Delsarte–Yudin bounds for 17 particles on the sphere S³ with the harmonic contact repulsion max(0, 1 − r/1.7)²

N = 17 classical particles lie on the unit sphere in ℝ⁴, and r is the chord between two. The energy E sums max(0, 1 − r/1.7)² over all 136 pairs, and E₀ is its minimum. Particles may coincide.

Bounds are rounded outwards (lower ones down, upper ones up). Gaps and the slack on the trial come from the printed bounds, and shares of the slack are rounded so that they add up.

Write max(0, 1 − r/1.7)² as f(t), with t = x·y = 1 − r²/2. The zonal polynomials of S³ are P₁ = t, P₂ = (4t² − 1)/3, P₃ = 2t³ − t, P₄ = (16t⁴ − 12t² + 1)/5, P₅ = (16t⁵ − 16t³ + 3t)/3, … By the addition theorem, each structure factor S_k = 1 + (2/17) Σ_pairs P_k(t) is a sum of squares. For h = Σ c_k P_k,
E = 144.5 c₀ − 8.5 h(1) + Σ_pairs (f − h) + 8.5 Σ_(k≥1) c_k S_k,
so E₀ ≥ 144.5 c₀ − 8.5 h(1) if h ≤ f and c₁, c₂, … ≥ 0. Numerically f = 0.0925 + 0.227 P₁ + 0.219 P₂ + 0.120 P₃ + 0.0603 P₄ + 0.0465 P₅ + 0.0335 P₆ + 0.0224 P₇ + 0.0199 P₈ + … No coefficient with 1 ≤ k ≤ 20 is below −10⁻⁵.

Linear programs find h, and interval arithmetic proves h ≤ f. The dual optimum (uncertified) gives a particle w partners at each contact point t, and its first negative S_k shows the least degree worth trying next.
degree | t (w) with w ≥ 0.01 | f(t) | lower bound | next S_k ≤ −0.002 (k ≤ 20) | seconds
1 | −0.063 (16) | 0.02 | 2.76 | S₂ = −4.3 | 0.02
2 | −1 (3), 0.15 (13) | 0, 0.054 | 6.02 | S₃ = −3.8 | 0.03
3 | −0.742 (2.9), −0.348 (5.1), 0.363 (8) | 0, 0.001, 0.113 | 7.7381 | S₄ = −0.14 | 0.03
4 | −0.765 (2.6), −0.337 (5.5), 0.37 (7.8) | 0, 0.001, 0.115 | 7.7390 | S₈ = −0.55 | 0.03
8 | −1 (0.01), −0.722 (3.4), −0.275 (5), 0.377 (7.6) | 0, 0, 0.004, 0.118 | 7.7457 | S₉ = −0.22 | 0.04
11 | −1 (0.2), −0.71 (2.8), −0.328 (5.1), 0.369 (7.8) | 0, 0, 0.002, 0.115 | 7.7475 | – | 0.04

The best of 300 descents has, numerically, 5 kinds of site (6 + 6 + 2 + 2 + 1), with t from −0.969 to 0.467. Its S_k start 3.0×10⁻⁵, 0.00011, 0.0010, 0.079, 2.0, 1.7, 0.91, 0.73. Its verified energy gives 7.7475 ≤ E₀ ≤ 7.7924. Random positions average 12.577, so the correlation energy (the amount that the upper bound saves) is 4.785. Relative to the correlation energy, the gap is 105% at degree 1, 37% at 2, 1.1% at 3, 1.1% at 4, 0.98% at 8 and 0.94% at 11.

A short certificate is exactly
h = 0.084469 + 0.20029 P₁ + 0.17248 P₂ + 0.06211 P₃ + 0.00307 P₄ + 0.00238 P₈,
with h ≤ f proved on 17 subintervals. It has h(1) = 0.524799 against f(1) = 1, so E₀ ≥ 7.7449. Its slack on the trial is 0.0475. From unrounded values, the S_k supply 37.0% of that, including S₄ (4.3%) and S₈ (31.1%). The table shares out the rest, assigning the trial's pairs to the nearest local minimum of f − h.
t | P₁, P₂, P₃, P₄, P₈ | f | h | pairs | share of slack
−1 | −1, 1, −1, 1, 1 | 0 | −0.000001 | 1 | 1.7%
−0.722 | −0.722, 0.362, −0.031, −0.182, 0.09 | 0 | −0.000005 | 34 | 19.8%
−0.274 | −0.274, −0.233, 0.233, 0.038, −0.092 | 0.003725 | 0.003721 | 36 | 13.0%
0.377 | 0.377, −0.144, −0.27, −0.076, −0.113 | 0.117914 | 0.117907 | 65 | 28.5%

The same h gives E₀ ≥ 0.0422345N² − 0.2623995N for every N.
N | lower | upper
15 | 5.5667 | 5.6013
16 | 6.6136 | 6.6534
17 | 7.7449 | 7.7924
18 | 8.9607 | 9.0125
19 | 10.2610 | 10.3344